Moment hierarchy for the spin-1/2 Heisenberg model on the J₁–J₂ triangular lattice, J = (1, 0.4)

Spins 1/2 sit on the infinite J₁–J₂ triangular lattice. Its 2D cell has one site (A), and A(1,0) is A shifted by (1,0) cells. Each cell's six bonds form two symmetry classes:
class 1, J₁ = 1: A–A(1,0), A–A(0,1), A–A(1,−1) (first neighbours, making a connected net)
class 2, J₂ = 0.4: A–A(1,1), A–A(2,−1), A–A(1,−2) (second neighbours, making separate nets)
H = Σ J Sᵢ·Sⱼ counts each bond once, with ħ = 1. Bound the ground-state energy per site, e.

Bounds and proved ranges are rounded outwards (lower ends down, upper ends up), and a tiny safety margin can shift even round values. Gaps and percentages come from the printed numbers.

Let c₁, c₂ be the means of ⟨S·S⟩ over each class. Then e = 3c₁ + 1.2 c₂. Adding angular momenta shows 7c₁ + 2c₂ ≥ −7/4 on a triangular bipyramid (A, A(0,1), A(−1,1), A(1,0), A(−1,0)) and 12c₁ + 6c₂ ≥ −3 on a complete multipartite graph of 1 + 2 + 2 + 2 sites (A, A(1,0), A(−1,0), A(0,1), A(0,−1), A(1,−1), A(−1,1)). Multiplying by 0.2 and 2/15 and summing gives e ≥ −0.7500.

Any state bounds e from above. These repeat a unit along the given cell vectors, perhaps with commuting or disjoint gates on top, so that interval arithmetic can evaluate them on the infinite lattice.
optimized unit | repeated by | e ≤
two unentangled spins | (1,0) (1,−2) | −0.35 + 10⁻⁶
two spins with 12 commuting gates exp(−iθSᶻSᶻ), one a bond, in local axes | (1,0) (1,−2) | −0.4883
one 16-site cluster | (4,−4) (2,2) | −0.4769
one 16-site cluster joined by three 4-site gates | (4,−4) (2,2) | −0.5092

The matrix ⟨P†Q⟩ over any list of operators is positive semidefinite in every state. A ground state averaged over symmetries keeps its energy, so entries can be equated under translations and 12 point operations, and many vanish or coincide by spin symmetries and time reversal. Optimizing over the remaining entries, or moments, is a semidefinite program, whose dual certificate is verified in interval arithmetic. The list is centred on A, with 1 included, and reach is the sum of an operator's sites' distances from the centre, in bonds. For example, with A, A(1,0), A(1,1) as sites 0 to 2, the matrix's real part, summed over components, includes
P \ Q | S₀ | S₁ | S₂ | iS₀×S₁ | iS₀×S₂
S₀ | 3/4 | c₁ | c₂ | −c₁ | −c₂
S₁ | c₁ | 3/4 | c₁ | c₁ | 0
S₂ | c₂ | c₁ | 3/4 | 0 | c₂
iS₀×S₁ | −c₁ | c₁ | 0 | 3/8 − (1/2)c₁ | (1/2)c₁
iS₀×S₂ | −c₂ | 0 | c₂ | (1/2)c₁ | 3/8 − (1/2)c₂

rung | operators added (how many) | moments | e ≥ | relative gap to −0.5092 | uncertified c₁, c₂ | seconds
1 | Sᵢ to reach 1 (13) | 6 | −1.0501 | 106% | −0.250, −0.250 | <0.1
2 | Sᵢ to reach 3 (91) | 36 | −1.0501 | 106% | −0.250, −0.250 | <0.1
3 | Sᵢ·Sⱼ on bonds to reach 4 (192) | 252 | −0.8222 | 61% | −0.201, −0.184 | 0.7
4 | Sᵢ×Sⱼ on bonds to reach 3 (114) | 474 | −0.5865 | 15% | −0.160, −0.088 | 1
5 | rank-2 SᵢSⱼ on bonds to reach 3 (114) | 474 | −0.5865 | 15% | −0.160, −0.088 | 2
6 | products of spins two steps apart to reach 2 (198) | 1188 | −0.5549 | 9.0% | −0.163, −0.056 | 5
7 | Sᵢ to reach 5 (241); Sᵢ·Sⱼ on bonds to reach 6 (450); Sᵢ×Sⱼ on bonds to reach 4 (192); rank-2 SᵢSⱼ on bonds to reach 6 (450) | 3835 | −0.5524 | 8.5% | −0.162, −0.054 | 61
Rank 2 is the symmetric traceless part of the tensor product, and pairs two steps apart get all three products. The levels of a triangular bipyramid require 7c₁ + 2c₂ ≥ −1.75, but rungs 1, 2 and 3 have −2.250, −2.250 and −1.775. Rung 4 has −1.296.

Starting from rung 6's −0.5549, each group of operators is either dropped or extended by one shell, and the extensions' gains were used to choose rung 7:
operators | e ≥ if dropped | next reach (how many) | moments | e ≥ if extended
Sᵢ | −0.5673 | 4 (157) | 1212 | −0.5533
Sᵢ·Sⱼ on bonds | −0.5549 | 5 (324) | 1558 | −0.5549
Sᵢ×Sⱼ on bonds | −0.5659 | 4 (192) | 1643 | −0.5547
rank-2 SᵢSⱼ on bonds | −0.5549 | 4 (192) | 1643 | −0.5549
products of spins two steps apart | −0.5865 | 3 (666) | 2728 | −0.5545
Dropping products of spins two steps apart costs most, 0.0316 or 69% of that rung's gap. Of the extensions that were run, that of Sᵢ gains most, 0.0016 or 3.5% of that rung's gap. Adding Sᵢ·Sⱼ on bonds gained 0.2279 at first, but none of that is lost by dropping them now.

Rung 7 raises the −0.7500 worked out above to −0.5524, with a separate certificate that isn't printed. So −0.5524 ≤ e ≤ −0.5092, which is 0.1592 to 0.2024 below the unentangled state's −0.35. Diagonalizing 18 sites with periods (5,−3) (1,3) gives an uncertified −0.5555, which the lower bound rules out for the infinite lattice. Minimizing and maximizing a mean under rung 6 and e ≤ −0.5092 bounds it too.
symmetry-averaged mean | rung 7, uncertified | best trial state | proved range
c₁ | −0.162 | −0.147 | −0.196 to −0.112
c₂ | −0.054 | −0.056 | −0.143 to 0.064
S·S on A–A(2,0) (2 steps) | 0.157 | not run | 0.027 to 0.236
S·S on A–A(2,1) (2 steps) | −0.035 | not run | −0.094 to 0.049
S·S on A–A(3,1) (3 steps) | −0.043 | not run | −0.164 to 0.156
S·S on A–A(4,0) (3 steps) | 0.116 | not run | ≥ −0.149
S·S on A–A(5,0) (4 steps) | −0.037 | not run | not run

At other values of J₂, rung 6 and a state with commuting gates, its repeating unit and angles chosen afresh for each row, give these bounds, beside the rung's uncertified means:
J₂ | e ≥ | e ≤ | relative gap | c₁ | c₂ | S·S on A–A(2,0)
−0.2 | −0.7065 | −0.6286 | 12% | −0.20 | 0.19 | −0.08
0.2 | −0.5487 | −0.4591 | 20% | −0.19 | 0.04 | 0.07
0.6 | −0.6050 | −0.5355 | 13% | −0.14 | −0.11 | 0.18
0.8 | −0.6803 | −0.5962 | 14% | −0.11 | −0.14 | 0.16
1.2 | −0.8710 | −0.7308 | 19% | −0.08 | −0.17 | 0.13